An electron around a charged core in a spherical shell: local-energy bounds

In effective atomic units, H = −½∇² − 2/r acts in the 3D continuum region 1 < r < 2, with ψ = 0 on both walls. Bound E, the lowest level with ℓ = 1, from both sides. Levels are counted within that sector.

Bounds, including intermediate ones, are rounded outwards (lower ones down, upper ones up). Gaps and shortfalls come from the printed numbers.

Since −2/r ≥ −2, and the lowest level without it is at least 5.398, E ≥ 3.398. Removing the walls at r = 1 and 2 lowers every level, to the Coulomb level n = 1 + 1 = 2, so E ≥ −2²/(2·2²) = −0.5000. A share 0.3 of the kinetic energy holds −2/r above its level n = 2, −0.5/0.3. The other 0.7 sees the empty cavity, whose lowest level exceeds 5.398, so E ≥ 0.7·5.398 − 0.5/0.3 ≥ 2.111.

Put r = 1 + x and write the radial function as f(x)/r. On 0 < x < 1,
  Hf = [−(1 + 2x + x²)f″ − (2 + 4x)f]/(2 + 4x + 2x²).
The boundary conditions are f(0) = 0 and f(1) = 0. If f > 0 inside, E lies between the extremes of the local energy e = Hf/f (Barta). For e to stay finite, f needs f″(0) = 0 and f″(1) = 0.

Degree 4 allows:
  f = x(1 − x)(1 + x − x²) = x − 2x³ + x⁴,
  f′ = 1 − 6x² + 4x³,
  f″ = −12x + 12x²,
  (2 + 4x + 2x²)·Hf = 10x + 8x² − 8x³ − 6x⁴ − 4x⁵,
  e = (5 + 9x + 5x² + 2x³)/(1 + 3x + 2x² − x³ − x⁴).
Expand both polynomials in x^j(1 − x)^(4 − j):
j | numerator | denominator | ratio
0 | 5 | 1 | 5.00
1 | 29 | 7 | 4.14
2 | 62 | 17 | 3.65
3 | 59 | 16 | 3.69
4 | 21 | 4 | 5.25
The denominators are positive, so f has no other zero and e is a weighted mean of the ratios. Rows 2 and 4, rounded outwards, prove 3.64 ≤ E ≤ 5.25.

Degree 8 does better:
  f = x(1 − x)(142 + 142x − 97x² − 97x³ + 39x⁴ + 19x⁵ − 8x⁶) = 142x − 239x³ + 136x⁵ − 20x⁶ − 27x⁷ + 8x⁸,
  f′ = 142 − 717x² + 680x⁴ − 120x⁵ − 189x⁶ + 64x⁷,
  f″ = −1434x + 2720x³ − 600x⁴ − 1134x⁵ + 448x⁶,
  (2 + 4x + 2x²)·Hf = 1150x + 2300x² − 808x³ − 3884x⁴ − 658x⁵ + 1916x⁶ + 372x⁷ − 356x⁸ − 32x⁹,
  e = (575 + 1725x + 1321x² − 621x³ − 950x⁴ + 8x⁵ + 194x⁶ + 16x⁷)/(142 + 426x + 329x² − 149x³ − 252x⁴ + 69x⁶ + 3x⁷ − 8x⁸).
Expand both polynomials in x^j(1 − x)^(8 − j):
j | numerator | denominator | ratio
0 | 575 | 142 | 4.04930
1 | 6325 | 1562 | 4.04930
2 | 29496 | 7287 | 4.04776
3 | 75730 | 18723 | 4.04476
4 | 116385 | 28788 | 4.04283
5 | 108993 | 26944 | 4.04517
6 | 60448 | 14924 | 4.05039
7 | 18124 | 4480 | 4.04554
8 | 2268 | 560 | 4.05000
Rows 4 and 6 prove 4.04283 ≤ E ≤ 4.05039. Subdivision sharpens that to 4.04534 ≤ E ≤ 4.05000, with e least near x = 0.44.

The next level in the sector is Δ ≈ 14.8 higher. Polynomials fitted to flatten e about a numerical solution's energy, checked exactly, give:
degree | lower | upper | gap/Δ | seconds
6 | 4.016 | 4.077 | 0.0041 | 0.008
8 | 4.04576 | 4.04672 | 6.5e-5 | 0.01
10 | 4.046227 | 4.046241 | 9.5e-7 | 0.02

At E ≈ 4.046 the eigenfunction's series begins x − 1.68x³ + 0.949x⁵, and f/142 begins x − 1.68x³ + 0.958x⁵. The printed f of degree 8 has ⟨r⟩ ≈ 1.499, against 1.499 for the eigenfunction (both uncertified). Its bounds are 3.1e-4 Δ apart, while its mean energy is only 1.3e-9 Δ above E (from unrounded values). The comparison bounds fall short of the best upper bound by 0.044 Δ (potential's minimum), 0.31 Δ (free atom) and 0.13 Δ (shared kinetic energy).

Local-energy bounds on the same level with ∂ψ/∂r = −σψ at r = 2:
σ | lower | upper
0 | −0.146 | −0.145
0.5 | 0.402 | 0.403
5 | 2.555 | 2.556
∞ (ψ = 0) | 4.046 | 4.047
The level crosses zero between σ = 0 and 0.5.